Bounds on the strength of the ¹A₁ → ¹B₁ line of H₂BF

H₂BF is planar (yz), with B–F in that order along the twofold axis z. It has B–H = 1.21 Å, B–F = 1.32 Å and ∠HBF = 118°. Ĥ is the Coulomb Hamiltonian of 10 electrons (6 more are frozen) in 9 orbitals: 4a₁² 1b₂² 1b₁² 5a₁² 2b₂² of Hartree–Fock (RHF) in cc-pVDZ, and the 4 virtual combinations closest to the STO-3G space. Its rounded integrals define a finite-basis problem, not the continuum one. Energies are in mEh, with totals counted from E(RHF) = −125.325 Eh. The Fock levels are 4a₁ −793 (72% on F), 1b₂ −703 (80% on F), 1b₁ −672 (91% on F), 5a₁ −624 (43% on H), 2b₂ −482 (53% on H), 2b₁ 218 (92% on B), 6a₁ 574 (54% on B), 7a₁ 634 (71% on B) and 3b₂ 706 (54% on B). Percentages are uncertified weights of orbitals on sets of like atoms and, below, of vectors in excitations i → a of the RHF determinant (only the largest are listed). The active orbitals are then relaxed to minimize the mean energy of the two states below (CASSCF), and keep their names.

ψ₀ is the lowest of 1408 ¹A₁ states and ψ₁ the lowest of 1280 ¹B₁ states (in C₂v), ω above it. Bound T = |⟨ψ₁|Σx|ψ₀⟩|, with the sum over electrons, in bohr, and this component's oscillator strength f = ⅔ωT² (ω in Eh), given sharp floors under the next level of each symmetry. The trial pairs φ₀, φ₁ start from the determinant with RHF's occupations and its best combination of single excitations (rank 0/1), and are improved by configuration interaction up to the given excitation ranks. Bounds are rounded outwards. Widths are taken from the printed bounds; other table entries, intermediate steps and diagnostics use unrounded values.

As an exception, the bounds on f come from the printed ones on T and ω. The sines s₀ and s₁ and the margin e are rounded up, and the percentage after “at least” down.

ψ₁ is 88% 5a₁ → 2b₁ and 6.4% 4a₁ → 2b₁. The second levels, rounded down and proved by untimed Cholesky factorizations, are β = 365 for ¹A₁ (90% 1b₁ → 2b₁) and 484 for ¹B₁ (85% 4a₁ → 2b₁). Filling the highest eigenvalues of x in these orbitals, 1.2, 0.11, 0, 0 and 0, with 10 electrons gives ‖Σx‖ ≤ 2.7.

A trial state with mean energy E and spread σ is within an angle tan θ ≤ σ/(β − E) of its target; call the resulting sines s₀ and s₁. Let t = |⟨φ₁|Σx|φ₀⟩|, and let Δ_j = √(‖Σx φ_j‖² − t²) be the size of whatever else the operator makes of φ_j. Splitting each ψ along and across its φ, Cauchy–Schwarz puts T within e = s₁Δ₀ + s₀Δ₁ + s₀s₁‖Σx‖ of t cos θ₀ cos θ₁.

At rank 4/5, tan θ₀ ≤ 24.09/(365 + 71.39) and tan θ₁ ≤ 12.08/(484 − 327.05), so s₀ = 0.0552 and s₁ = 0.0768. There t = 0.6514, Δ₀ = 0.988 (78% 4a₁ → 2b₁ and 10% 1b₁ → 6a₁) and Δ₁ = 1.22 (46% 5a₁² → 2b₁² and 32% 5a₁ → 6a₁). So e = 0.0768×0.988 + 0.0552×1.22 + 0.0552×0.0768×2.7 ≈ 0.155, and T lies between 0.9955×0.6514 − e and 0.6514 + e, in [0.49, 0.81]. Temple's corrections σ²/(β − E) are 1.33 and 0.929, which put ω in [397.5, 399.8] about E₁ − E₀ = 398.44.
trial pair | dimensions | ms | t | Δ₀ | Δ₁ | s₀ | s₁ | T | ω | f
rank 0/1 | 1/4 | 0.3 | 0.7102 | 1.00 | 1.32 | 0.776 | 0.991 | [0, 4.9] | [−2806, 959] | ≤ 16
rank 2/3 | 73/256 | 4 | 0.6563 | 0.992 | 1.22 | 0.253 | 0.563 | [0, 2.0] | [326, 428] | [0, 1.2]
rank 3/4 | 289/664 | 40 | 0.6513 | 0.991 | 1.22 | 0.203 | 0.332 | [0, 1.5] | [378, 417] | [0, 0.63]
rank 4/5 | 737/1058 | 200 | 0.6514 | 0.988 | 1.22 | 0.0552 | 0.0768 | [0.49, 0.81] | [397.5, 399.8] | [0.06, 0.18]
rank 5/6 | 1144/1242 | 420 | 0.6513 | 0.988 | 1.22 | 0.0183 | 0.0226 | [0.605, 0.698] | [398.42, 398.65] | [0.097, 0.130]
rank 6/7 | 1357/1278 | 570 | 0.6513 | 0.988 | 1.22 | 0.00455 | 0.00220 | [0.643, 0.660] | [398.507, 398.518] | [0.1098, 0.1158]

At rank 6/7, 72% of e comes from the lower state's angle alone; the upper state is 157 below its β, and the lower one 436. T's interval, of first order in the errors, is 2.6% of its middle wide, while ω's, of second order, is 0.0028%. This space has no diffuse or outer correlating orbitals, so the real line can lie far from the model's. The starting pair gives f = 0.140, at least 20% too high.